Relaxation of a shock in a biased exclusion process with up to 2 particles a site

A particle hops from a site with a to a neighbour with b at rate u(a)v(b) times 25/26 to the right and 1/26 to the left, where u(1…2) = 1, 1 and v(0…1) = 2, 3. Detailed balance makes minus the generator similar to a symmetric H = Σhᵢ on the infinite chain. Bound Δ, the infimum of its positive spectrum over finite changes to the empty chain, the full chain and the kink that is empty on the left and full on the right.

All bounds are rounded outwards (lower ones down, upper ones up). The percentage width comes from the printed bounds, as does the percentage after “more than”, which is rounded up.

By occupations, minus the generator has these nonzero blocks on one bond:
01 10: [[1,−1], [−25,25]]/13, eigenvalues 0, 2
02 11 20: [[2,−2,0], [−75,78,−3], [0,−50,50]]/26, characteristic polynomial x(169x² − 845x + 964), eigenvalues 0, (65 − 3√41)/26, (65 + 3√41)/26
12 21: [[3,−3], [−75,75]]/26, eigenvalues 0, 3
The largest eigenvalue of any block is at most 33/10. The slowest blocks on two bonds are
001 010 100: [[1,−1,0], [−25,26,−1], [0,−25,25]]/13, eigenvalues 0, 21/13, 31/13
002 011 020 101 110 200: [[2,−2,0,0,0,0], [−75,80,−3,−2,0,0], [0,−50,52,0,−2,0], [0,−50,0,52,−2,0], [0,0,−75,−50,128,−3], [0,0,0,0,−50,50]]/26, characteristic polynomial x(x − 2)(338x² − 1690x + 1853)(338x² − 2366x + 3255), eigenvalues 0, (65 − √519)/26, (91 − √1771)/26, 2, (65 + √519)/26, …
022 112 121 202 211 220: [[2,−2,0,0,0,0], [−75,81,−3,−3,0,0], [0,−75,78,0,−3,0], [0,−50,0,52,−2,0], [0,0,−75,−75,153,−3], [0,0,0,0,−50,50]]/26, characteristic polynomial x(13x − 34)(52x² − 280x + 327)(169x² − 1352x + 1953), eigenvalues 0, (70 − √649)/26, (52 − √751)/13, 34/13, (70 + √649)/26, …

Upper bounds. A lone particle or hole has the band w(1 − (5/13)cos k), with w = 2 or 3, so Δ ≤ 16/13. A kink's sector has exactly one zero mode, so by min–max the second level of any truncation is at least Δ. The configurations …00122…, …001022…, …002122…, …0010022…, …0011122…, …0022122… give [[5,−2,−3,0,0,0], [−50,54,0,−2,−2,0], [−75,0,80,0,−2,−3], [0,−50,0,54,0,0], [0,−75,−75,0,161,0], [0,0,−75,0,0,80]]/26, whose lowest level is about 0.000861 and whose second is at most 1.72. A droplet, a few particles in the empty chain or holes in the full one, has no zero mode, so its first level counts. It is taken up to translation, at k = 0. Keeping more and more configurations:
sector of | configurations kept | Δ ≤ | seconds, including any abandoned larger truncations
…0022… | 5, 19, 147 | 1.82, 1.44, 1.290 | 0.7
…00122… | 6, 22, 164 | 1.72, 1.41, 1.283 | 0.8
…00200… | 3, 5, 9, 15, 31 | 1.71, 1.71, 1.71, 1.71, 1.71 | 0.05
…002100… | 8, 19, 53, 134, 526 | 1.86, 1.85, 1.85, 1.85, 1.85 | 1
…22022… | 3, 5, 9, 15, 31 | 1.78, 1.78, 1.78, 1.78, 1.78 | 0.05
…220122… | 8, 19, 53, 134, 526 | 1.89, 1.89, 1.89, 1.89, 1.89 | 1

Lower bounds. Let εₘ be the least nonzero level of m consecutive terms with open ends. Terms more than 1 apart commute, so their products are ≥ 0, and ‖h‖ ≤ 3.3. Squaring the block and adding its translates, as Knabe did, then gives Δ ≥ (mεₘ − 3.3)/(m − 1). Gosset and Mozgunov's weights j(m + 1 − j) on the terms give (28/27)(ε₆ − 99/280) at m = 6. More flexibly, a semidefinite program makes Σᵢⱼhᵢhⱼ/(m − |i − j|) − γΣhᵢ/m + Y⊗1 − 1⊗Y ≥ 0 on the block, where Y acts on the excited states of m − 1 terms, within each class of strings that they connect. Over all translates Y cancels and only distant products are missing, so H² ≥ γH and Δ ≥ γ.
m | largest matrix | εₘ ≥ | particles in it | Knabe | Gosset–Mozgunov | unknowns in Y | γ | seconds
2 | 7 | 21/13 | 1 | none | none | 5 | 1.23076 | 0.02
3 | 19 | 1.456 | 1 | 0.534 | 0.647 | – | not run | <0.01
4 | 51 | 1.377 | 1 | 0.736 | 0.853 | – | not run | <0.01
5 | 141 | 1.333 | 1 | 0.841 | 0.942 | – | not run | 0.03
6 | 393 | 1.306 | 1 | 0.9072 | 0.987 | – | not run | 0.3

At m = 2, setting Y = 0 costs under 0.1% of γ.

So 1.23076 ≤ Δ ≤ 16/13, a width of under 0.001% of the upper bound. No kink or droplet has a positive level more than 0.00075% below the lower of the lone particle's and hole's bands.